Classical Heisenberg spins on the chain, with J₁, J₃, J₄ and J₅

The infinite chain has a site at every integer x, and R is the distance between two sites. Each site has a classical unit vector S in three dimensions, and H = Σ J Sᵢ·Sⱼ, counting each pair once, with couplings labelled by symmetry class.

class | R² | example | pairs per site
1 | 1 | 0 to 1 | 1
3 | 9 | 0 to 3 | 1
4 | 16 | −3 to 1 | 1
5 | 25 | −4 to 1 | 1

Bound the ground-state energy per site, E₀, for (J₁, J₃, J₄, J₅) = (−6, 1, 1, −1), (5, 2, −1, −1), (8, 2, 1, 1) and (20, 4, 4, −3).

Decimal bounds are rounded outwards (lower ones down, upper ones up). The field that saturates the spins is rounded up, and gaps come from the printed bounds.

The Luttinger–Tisza method relaxes |S| = 1 on every site to ⟨|S|²⟩ = 1 on average. The energy is then a quadratic form in Fourier modes, so E₀ ≥ min λ(k), where λ is Λ = ½ Σ J e^(ik·r), summed over the separations r. Here k·r = ux.
Λ = J₁ cos u + J₃ cos 3u + J₄ cos 4u + J₅ cos 5u

Symmetric points of the zone give:
k₁ = 0°: J₁ + J₃ + J₄ + J₅
k₂ = 180°: J₄ − J₁ − J₃ − J₅

For (−6, 1, 1, −1), in terms of each class's mean C = ⟨Sᵢ·Sⱼ⟩, the energy per site is E = −6C₁ + C₃ + C₄ − C₅ ≥ −9. A squared sum of the spins a, b, c, … of a cluster is never negative, and averaging it over the cluster's symmetry images constrains these means. Brackets give the classes of its pairs. Elaborate squares can do better than simple ones, but are listed only where they match the best bound from λ.
On the straight row a at −2, b at 0, c at 1, d at 2 [bc, cd in class 1; ab, bd in a further class 2, with R² = 4; ac in 3; ad in 4], L₁ = ⟨|a − b + 2c − d|²⟩ = 7 − 8C₁ + 4C₃ − 2C₄ ≥ 0.
On the straight row a at −1, b at 0, c at 3, d at 4 [ab, cd in 1; bc in 3; ac, bd in 4; ad in 5], ⟨|a − b + c − d|²⟩ = 4 − 4C₁ − 2C₃ + 4C₄ − 2C₅, so L₂ = 2 − 2C₁ − C₃ + 2C₄ − C₅ ≥ 0. So E + 11/2 = (1/2)L₁ + L₂ ≥ 0.
In floating point, λ = −5, 7 at the symmetric points. Along k = q, with t = cos q, λ = −16t⁵ + 8t⁴ + 24t³ − 8t² − 14t + 1, which is least at t = 0.6332. The least found is −5.3219, at k = 50.7°. A grid of N steps along each reciprocal period misses at most B(2π/N)²/8, where B sums bounds on Λ's second derivatives in those phases. With B = 56, the grids N = 8, 64, 8192 (refined only where needed, in interval arithmetic) have the least λ = −5.2426, −5.3219, −5.3219, and so prove E₀ ≥ −9.6, −5.390, −5.3220.
Coplanar spins at azimuth k·r on the site at r, with k = 50.7°, all at polar angle 90° (as whenever none is given), have C = (0.63338, −0.88377, −0.92186, −0.28402) and E ≤ −5.3218. So −5.3220 ≤ E₀ ≤ −5.3218. Relative to the size of the upper bound, the gaps were 69% (bonds), 3.3% (squares) and 0.0038% (Luttinger–Tisza, all from the grid and rounding). The lower bound used only ⟨|S|²⟩ = 1, so it holds for every mode. The uniform mode has eigenvalue −5, so at magnetization M, E ≥ −5.3220 + 0.322M², and a field h ≥ 0.65, which adds −hM, saturates the spins.

For (5, 2, −1, −1), E = 5C₁ + 2C₃ − C₄ − C₅ ≥ −9.
On the straight row −3, 0, 1 [bc in 1; ab in 3; ac in 4], ⟨|a + 2b + c|²⟩ = 6 + 4C₁ + 4C₃ + 2C₄, so L₃ = 3 + 2C₁ + 2C₃ + C₄ ≥ 0.
On the straight row −4, 0, 1 [bc in 1; ab in 4; ac in 5], ⟨|2b + c − a|²⟩ = 6 + 4C₁ − 4C₄ − 2C₅, so L₄ = 3 + 2C₁ − 2C₄ − C₅ ≥ 0. So E + 7 = L₃ + L₄ + (1 + C₁) ≥ 0.
Here λ = 5, −7 at the symmetric points. The least found is −7, at k₂.
Collinear spins with k = 180° have C = (−1, −1, 1, −1) and E = −7. So E₀ = −7. The gaps were 29% (bonds) and 0 (squares).

For (8, 2, 1, 1), E = 8C₁ + 2C₃ + C₄ + C₅ ≥ −12. Better, E + 10 = L₃ + 6(1 + C₁) + (1 + C₅) ≥ 0.
Here λ = 12, −10 at the symmetric points. The least found is −10, at k₂.
Collinear spins with k = 180° have C = (−1, −1, 1, −1) and E = −10. So E₀ = −10. The gaps were 20% (bonds) and 0 (squares).

For (20, 4, 4, −3), E = 20C₁ + 4C₃ + 4C₄ − 3C₅ ≥ −31.
On the sites of L₄, ⟨|b + 2c − a|²⟩ = 6 + 4C₁ − 2C₄ − 4C₅, so L₅ = 3 + 2C₁ − C₄ − 2C₅ ≥ 0.
On the straight row a at −1, b at 0, c at 1, d at 3, e at 4 [ab, bc, de in 1; ac, cd in 2; bd, ce in 3; ad, be in 4; ae in 5], ⟨|b + c + d + 2e − a|²⟩ = 8 + 4C₁ + 6C₃ + 2C₄ − 4C₅, so L₆ = 4 + 2C₁ + 3C₃ + C₄ − 2C₅ ≥ 0.
On the sites of L₂, ⟨|a + b + c + d|²⟩ = 4 + 4C₁ + 2C₃ + 4C₄ + 2C₅, so L₇ = 2 + 2C₁ + C₃ + 2C₄ + C₅ ≥ 0. So E + 117/5 = 3L₅ + (1/5)L₆ + (17/5)L₇ + (34/5)(1 + C₁) ≥ 0.
Here λ = 25, −17 at the symmetric points. Along k = q, with t = cos q, λ = −48t⁵ + 32t⁴ + 76t³ − 32t² − 7t + 4, which is least at t = −0.8688. The least found is −21.9204, at k = 150.3°. With B = 195, the grids N = 8, 64, 8192 have the least λ = −17.4350, −21.8803, −21.9204, and so prove E₀ ≥ −32.5, −22.12, −21.9205.
Coplanar spins with k = 150.3° have C = (−0.86863, −0.01571, −0.48175, 0.85264) and E ≤ −21.9203. So −21.9205 ≤ E₀ ≤ −21.9203. The gaps were 41% (bonds), 6.8% (squares) and 0.00091% (Luttinger–Tisza, all from the grid and rounding).